Choosing moments to bound the energy of the anion of maleic anhydride in the Hubbard model

The neutral parent is C₄H₂O₃, with the SMILES O=C1C=CC(=O)O1. Its seven heavy atoms, numbered in that order, have one π orbital each, and the seven bonds are 1–2–3–4–5–6, 2–7 and 5–7. The Hamiltonian is H = −t Σ hᵢⱼ + Σ εᵢnᵢ + U Σ nᵢ↑nᵢ↓, where hᵢⱼ = Σσ (c†ᵢσ cⱼσ + h.c.) hops along a bond. Here t = 1 and U = 3, so energies are in units of t. The site energy εᵢ is −1 on oxygens 1 and 6, −3.5 on oxygen 7, and 0 elsewhere.

E₀ is the lowest energy of this finite lattice model with nine π electrons. Which of 10 families of constraints raise a lower bound on it most cheaply?

Bounds are rounded outwards (lower ones down, upper ones up), and in the table of candidates, shares between 1.5% and 2% are rounded down. Unless stated otherwise, gaps and percentages come from the printed numbers.

The Hückel levels are −4.0825, −1.7321, −1.7081, −1, 0, 1.2906 and 1.7321, so nine free electrons leave an open shell, with one in the orbital at 0, at a total of −17.05. With the interaction, the best determinant found gives E₀ ≤ −7.9281, and a Lanczos vector of spin 1/2 over 735 determinants gives E₀ ≤ −8.5206. Their difference, 0.5925, serves as the correlation energy.

A ground state chosen with total Sᶻ = ½ makes the matrix ⟨A†B⟩ positive semidefinite for A, B in any list of operators, and has ⟨A†(Σnᵢ − 9)⟩ = ⟨A†(Sᶻ − ½)⟩ = 0, so the least ⟨H⟩ under these conditions is a lower bound. The first list has 1, cᵢσ, nᵢ, nᵢ↑nᵢ↓, cᵢ↑cᵢ↓, the spins Sᵢ and their adjoints. Averaging over the symmetry (1↔6, 2↔5, 3↔4) leaves 159 unknown moments, and the bound is −10.9411. No state has the optimal moments found. They make atom 3 empty, single and double with probabilities p₀ = 0.000, p₁ = 1.000 and p₂ = 0.000, for which Cauchy–Schwarz limits √(⟨h₂₃⟩² + ⟨h₃₄⟩²) to √(8p₁)(√p₀ + √p₂) = 0.00, yet they have √(1.200² + 1.346²) = 1.80.

At atom 2 the equations of motion are
  [c₂↑, H] = −c₁↑ − c₃↑ − c₇↑ + 3n₂↓c₂↑,
  [n₂↓c₂↑, H] = 3n₂↓c₂↑ − (n₂↓c₁↑ − S⁻₂c₁↓ + c†₁↓c₂↑c₂↓) − (n₂↓c₃↑ − S⁻₂c₃↓ + c†₃↓c₂↑c₂↓) − (n₂↓c₇↑ − S⁻₂c₇↓ + c†₇↓c₂↑c₂↓).
They suggest some of these 10 candidates, each taken together with adjoints, spin-rotated images and i ↔ j:
- Hubbard operators: nᵢ↓cᵢ↑ on the 7 atoms
- bond hops: c†ᵢσ cⱼσ′ on the 7 bonds
- bond pairs: cᵢσ cⱼσ′ on the 7 bonds
- spin-dressed electrons: Sᶻᵢcⱼ↑ + S⁻ᵢcⱼ↓ on the 7 bonds
- charge-dressed electrons: nᵢcⱼ↑ on the 7 bonds
- spin twists: Sᵢ×Sⱼ on the 7 bonds
- spin-dressed Hubbard operators: Sᶻᵢ(nⱼ↓ − ½)cⱼ↑ + S⁻ᵢ(nⱼ↑ − ½)cⱼ↓ on the 7 bonds
- distant spin dressings: Sᶻᵢcₖ↑ + S⁻ᵢcₖ↓ on the 9 pairs i, k two bonds apart
- distant hops: c†ᵢσ cₖσ′ on the 9 pairs i, k two bonds apart
- three-site density matrices: ρ ⪰ 0 on the 9 connected triples

Each round tries every candidate left. The table gives the share of the remaining gap that it closes, and in brackets the moments that it adds. Of those that close at least 2% and a third of the round's largest share, the best per added moment is kept. A row ends when its family is kept. We stop after six rounds. Figures for sets whose bounds aren't printed use unrounded values.

candidate | round 1 | round 2 | round 3 | round 4 | round 5 | round 6
Hubbard operators | 86% (66)
bond hops | 82% (273) | 29% (259) | 10% (218) | 2% (218) | 3% (149) | 3% (123)
bond pairs | 42% (118) | 0% (104) | 0% (90) | 0% (90) | 1% (57) | 0.1% (57)
spin-dressed electrons | 0.4% (187) | 61% (235)
charge-dressed electrons | 47% (174) | 38% (222) | 36% (335) | 22% (449) | 24% (312) | 27% (445)
spin twists | 0% (46) | 0% (46) | <0.1% (41) | <0.1% (36) | <0.1% (22) | 0.1% (20)
spin-dressed Hubbard operators | 0.4% (210) | 32% (235) | 38% (317)
distant spin dressings | <0.1% (273) | 16% (329) | 35% (515) | 48% (652) | 51% (589)
distant hops | 7% (377) | 0% (359) | 1% (317) | <0.1% (317) | 0.3% (302) | 1.7% (237)
three-site density matrices | 84% (806) | 60% (756) | 43% (641) | 43% (540)

round | added | moments | largest block | seconds for the kept set | E₀ ≥ | gap/correlation energy
1 | Hubbard operators | 225 | 11 | 0.1 | −8.8538 | 56%
2 | spin-dressed electrons | 460 | 15 | 0.6 | −8.6516 | 22%
3 | spin-dressed Hubbard operators | 777 | 22 | 1.3 | −8.6013 | 14%
4 | three-site density matrices | 1317 | 22 | 6.4 | −8.5669 | 7.8%
5 | distant spin dressings | 1906 | 31 | 19 | −8.5432 | 3.8%
6 | charge-dressed electrons | 2351 | 38 | 27 | −8.5371 | 2.8%

The spin-dressed electrons work together with the Hubbard operators: they raise the bound by 0.010 in round 1, but by 0.2022 in round 2. Once the Hubbard operators are in, the gain from three-site density matrices falls from 2.027 to 0.201. Leaving one family out of the final set multiplies its gap by 5.4 (Hubbard operators), 2.6 (spin-dressed electrons), 2.1 (spin-dressed Hubbard operators), 1.84 (three-site density matrices), 2.1 (distant spin dressings) and 1.37 (charge-dressed electrons).

Here are some uncertified moments of the optima found, beside the symmetry-averaged trial state's. Spin correlations are left out where the energy needn't fix them yet.

moment | round 1 | round 2 | round 6 | trial state
⟨n₁⟩ | 1.408 | 1.410 | 1.416 | 1.417
⟨n₂⟩ | 1.073 | 1.048 | 1.038 | 1.036
⟨n₃⟩ | 1.088 | 1.117 | 1.124 | 1.124
⟨n₇⟩ | 1.860 | 1.850 | 1.845 | 1.846
⟨n₁↑n₁↓⟩ | 0.418 | 0.428 | 0.436 | 0.438
⟨n₂↑n₂↓⟩ | 0.188 | 0.191 | 0.192 | 0.193
⟨n₃↑n₃↓⟩ | 0.169 | 0.208 | 0.225 | 0.228
⟨n₇↑n₇↓⟩ | 0.862 | 0.852 | 0.848 | 0.849
⟨h₁₂⟩ | 1.221 | 1.185 | 1.192 | 1.199
⟨h₂₃⟩ | 1.029 | 1.096 | 1.081 | 1.079
⟨h₂₇⟩ | 0.549 | 0.579 | 0.591 | 0.590
⟨h₃₄⟩ | 1.169 | 1.153 | 1.183 | 1.183
⟨S₁·S₂⟩ | – | −0.213 | −0.221 | −0.222
⟨S₂·S₃⟩ | – | −0.224 | −0.198 | −0.196
⟨S₂·S₇⟩ | – | −0.032 | −0.036 | −0.037
⟨S₃·S₄⟩ | – | −0.255 | −0.246 | −0.244

The mean occupations per one-electron orbital, each rounded on its own, are:

level | round 1 | round 2 | round 6 | trial state
−4.0825 | 1.992 | 1.987 | 1.986 | 1.985
−1.7321 | 1.917 | 1.863 | 1.861 | 1.861
−1.7081 | 1.956 | 1.946 | 1.931 | 1.930
−1.0000 | 1.795 | 1.873 | 1.911 | 1.918
0.0000 | 1.000 | 1.081 | 1.085 | 1.085
1.2906 | 0.209 | 0.148 | 0.124 | 0.119
1.7321 | 0.131 | 0.103 | 0.102 | 0.101

With the multipliers checked in interval arithmetic, the families kept give −8.5371 ≤ E₀ ≤ −8.5206.